Casimir bounds for a Heisenberg magnet on a graph of six sites and eight bonds

Site i has spin sᵢ and spin vector Sᵢ (ħ = 1). Enclose the lowest eigenvalue E₀ of
  (a) H = S₁·S₂ + 4S₁·S₃ + 3S₂·S₃ + S₂·S₄ + 4S₃·S₄ + 3S₃·S₅ + S₄·S₆ + S₅·S₆, with all spins 1/2
  (b) H = S₁·S₂ + S₁·S₃ + S₂·S₃ + S₂·S₄ + S₃·S₄ + S₃·S₅ + S₄·S₆ + S₅·S₆, with all spins 1
  (c) H = S₁·S₂ + 2S₁·S₃ + S₂·S₃ + 2S₂·S₄ + 2S₃·S₄ + S₃·S₅ + 2S₄·S₆ + S₅·S₆, with all spins 1/2

Bounds are rounded outwards (lower ones down, upper ones up). Percentages come from the rounded numbers as printed.

(a) Giving each term its own lowest eigenvalue, E₀ ≥ −27/2. Larger blocks can do better, and the addition of angular momenta solves some of them.

If the spins of two groups of sites add up to p ≥ q, the scalar product of their spin vectors is at least −q(p + 1). Allowing stars (a site with some of its neighbours), write H as the sum of the left sides in
  S₅·S₆ ≥ −(1/2)·(3/2) = −3/4
  S₁·(S₂ + S₃) ≥ −(1/2)·2 = −1
  3S₃·(S₁ + S₂ + S₄ + S₅) ≥ −3·(1/2)·3 = −9/2
  S₄·(S₂ + S₃ + S₆) ≥ −(1/2)·(5/2) = −5/4
The shared terms add up: 1 + 3 = 4 for S₁·S₃; 3 + 1 = 4 for S₃·S₄. So E₀ ≥ −15/2 = −7.5.

Over all pairs of a group with total spin S, Σ Sᵢ·Sⱼ = [S(S+1) − Σ sᵢ(sᵢ+1)]/2. Allowing fully connected groups, write H as the sum of the left sides in
  2S₃·(S₁ + S₄ + S₅) ≥ −2·(1/2)·(5/2) = −5/2
  S₃·(S₁ + S₂ + S₄ + S₅) ≥ −(1/2)·3 = −3/2
  S₆·(S₄ + S₅) ≥ −1
  S₁·S₂ + S₁·S₃ + S₂·S₃ ≥ (3/4 − 3·(3/4))/2 = −3/4
  S₂·S₃ + S₂·S₄ + S₃·S₄ ≥ −3/4
Here 2 + 1 + 1 = 4 for S₁·S₃, S₃·S₄; 2 + 1 = 3 for S₃·S₅; 1 + 1 + 1 = 3 for S₂·S₃. So E₀ ≥ −13/2 = −6.5. Allowing bipartite blocks (two groups with every bond between them) gains nothing.

For an upper bound, take 2a + 2b + 2c − d, where a = (1,2)(3,4)(5,6), b = (1,2)(3,5)(4,6), c = (1,3)(2,4)(5,6), d = (1,5)(2,6)(3,4) are products of singlets (↑↓ − ↓↑)/√2. Between two of them, Sᵢ·Sⱼ is −3/4 or 3/4 times the overlap if their bonds link i to j in an odd or even number of steps, and otherwise 0. So
  ⟨a|H|a⟩ = (3/4)(−1 − 4 − 1) = −9/2
  ⟨a|b⟩ = 1/2, ⟨a|H|b⟩ = (3/8)(−1 − 4 − 3 − 1 − 1) = −15/4
  ⟨a|c⟩ = 1/2, ⟨a|H|c⟩ = (3/8)(−1 − 4 + 3 − 1 − 4 − 1) = −3
  ⟨a|d⟩ = 1/2, ⟨a|H|d⟩ = (3/8)(−1 − 4 − 1) = −9/4
  ⟨b|H|b⟩ = (3/4)(−1 − 3 − 1) = −15/4
  ⟨b|c⟩ = 1/4, ⟨b|H|c⟩ = (3/16)(−1 − 4 + 3 − 1 − 4 − 3 − 1 − 1) = −9/4
  ⟨b|d⟩ = 1/4, ⟨b|H|d⟩ = (3/16)(−1 + 4 − 3 + 1 − 4 − 3 − 1 − 1) = −3/2
  ⟨c|H|c⟩ = (3/4)(−4 − 1 − 1) = −9/2
  ⟨c|d⟩ = 1/4, ⟨c|H|d⟩ = (3/16)(−1 − 4 + 3 − 1 − 4 + 3 + 1 − 1) = −3/4
  ⟨d|H|d⟩ = (3/4)(−4) = −3
and ⟨H⟩ = [4·(−9/2) + 8·(−15/4) + 8·(−3) − 4·(−9/4) + 4·(−15/4) + 8·(−9/4) − 4·(−3/2) + 4·(−9/2) − 4·(−3/4) − 3]/[4 + 8·(1/2) + 8·(1/2) − 4·(1/2) + 4 + 8·(1/4) − 4·(1/4) + 4 − 4·(1/4) + 1] = −108/19 ≤ −5.6842.

Hence −6.5 ≤ E₀ ≤ −5.6842, a gap of 14% of the trial energy's depth below the spectrum's mean (at 0). Numerically (uncertified) E₀ ≈ −5.6929, so the lower bound has 99% of the slack.

(b) Term by term, E₀ ≥ −16.

Allowing stars, write H as the sum of the left sides in
  S₂·(S₁ + S₄) ≥ −1·3 = −3
  S₃·(S₁ + S₂ + S₄ + S₅) ≥ −1·5 = −5
  S₆·(S₄ + S₅) ≥ −3
So E₀ ≥ −11.

Allowing fully connected groups, write H as the sum of the left sides in
  S₄·(S₂ + S₃ + S₆) ≥ −1·4 = −4
  S₅·(S₃ + S₆) ≥ −3
  S₁·S₂ + S₁·S₃ + S₂·S₃ ≥ (0 − 3·2)/2 = −3
So E₀ ≥ −10. Allowing bipartite blocks gains nothing.

For an upper bound, take the state with
  S₁ + S₄ + S₅ (spin 3) and S₂ + S₃ + S₆ (spin 3) coupled to spin 0, with scalar product −12
In a group of sites at its largest spin p, Sᵢ acts as sᵢ/p times the group's spin, and an inner bond gives sᵢsⱼ. This gives ⟨H⟩ = −4/3 − 4/3 + 1 − 4/3 − 4/3 − 4/3 − 4/3 − 4/3 = −25/3 ≤ −8.3333.

Hence −10 ≤ E₀ ≤ −8.3333, a gap of 20% of the trial energy's depth below the spectrum's mean (at 0). Numerically E₀ ≈ −8.7811, so the lower bound has 73% of the slack.

(c) Term by term, E₀ ≥ −9.

Allowing stars, write H as the sum of the left sides in
  S₅·S₆ ≥ −(1/2)·(3/2) = −3/4
  S₁·(S₂ + S₃) ≥ −1
  S₃·(S₁ + S₂ + S₄ + S₅) ≥ −(1/2)·3 = −3/2
  S₄·(S₂ + S₆) ≥ −1
  S₄·(S₂ + S₃ + S₆) ≥ −(1/2)·(5/2) = −5/4
Here 1 + 1 = 2 for S₁·S₃, S₃·S₄, S₂·S₄, S₄·S₆. So E₀ ≥ −11/2 = −5.5.

Allowing fully connected groups, write H as the sum of the left sides in
  S₁·S₃ ≥ −3/4
  2S₄·(S₂ + S₃ + S₆) ≥ −2·(1/2)·(5/2) = −5/2
  S₅·(S₃ + S₆) ≥ −1
  S₁·S₂ + S₁·S₃ + S₂·S₃ ≥ (3/4 − 3·(3/4))/2 = −3/4
Here 1 + 1 = 2 for S₁·S₃. So E₀ ≥ −5. Allowing bipartite blocks gains nothing.

For an upper bound, take 2a + 3b − c, where a = (1,2)(3,5)(4,6), b = (1,3)(2,4)(5,6), c = (1,6)(2,5)(3,4). Between two of them, Sᵢ·Sⱼ is −3/4 or 3/4 times the overlap if their bonds link i to j in an odd or even number of steps, and otherwise 0. So
  ⟨a|H|a⟩ = (3/4)(−1 − 1 − 2) = −3
  ⟨a|b⟩ = 1/4, ⟨a|H|b⟩ = (3/16)(−1 − 2 + 1 − 2 − 2 − 1 − 2 − 1) = −15/8
  ⟨a|c⟩ = −1/4, ⟨a|H|c⟩ = (−3/16)(−1 − 2 + 1 − 2 − 2 − 1 − 2 − 1) = 15/8
  ⟨b|H|b⟩ = (3/4)(−2 − 2 − 1) = −15/4
  ⟨b|c⟩ = −1/4, ⟨b|H|c⟩ = (−3/16)(−1 − 2 + 1 − 2 − 2 − 1 − 2 − 1) = 15/8
  ⟨c|H|c⟩ = (3/4)(−2) = −3/2
and ⟨H⟩ = [4·(−3) + 12·(−15/8) − 4·(15/8) + 9·(−15/4) − 6·(15/8) − 3/2]/[4 + 12·(1/4) − 4·(−1/4) + 9 − 6·(−1/4) + 1] = −59/13 ≤ −4.5384.

Hence −5 ≤ E₀ ≤ −4.5384, a gap of 10% of the trial energy's depth below the spectrum's mean (at 0). Numerically E₀ ≈ −4.5781, so the lower bound has 91% of the slack.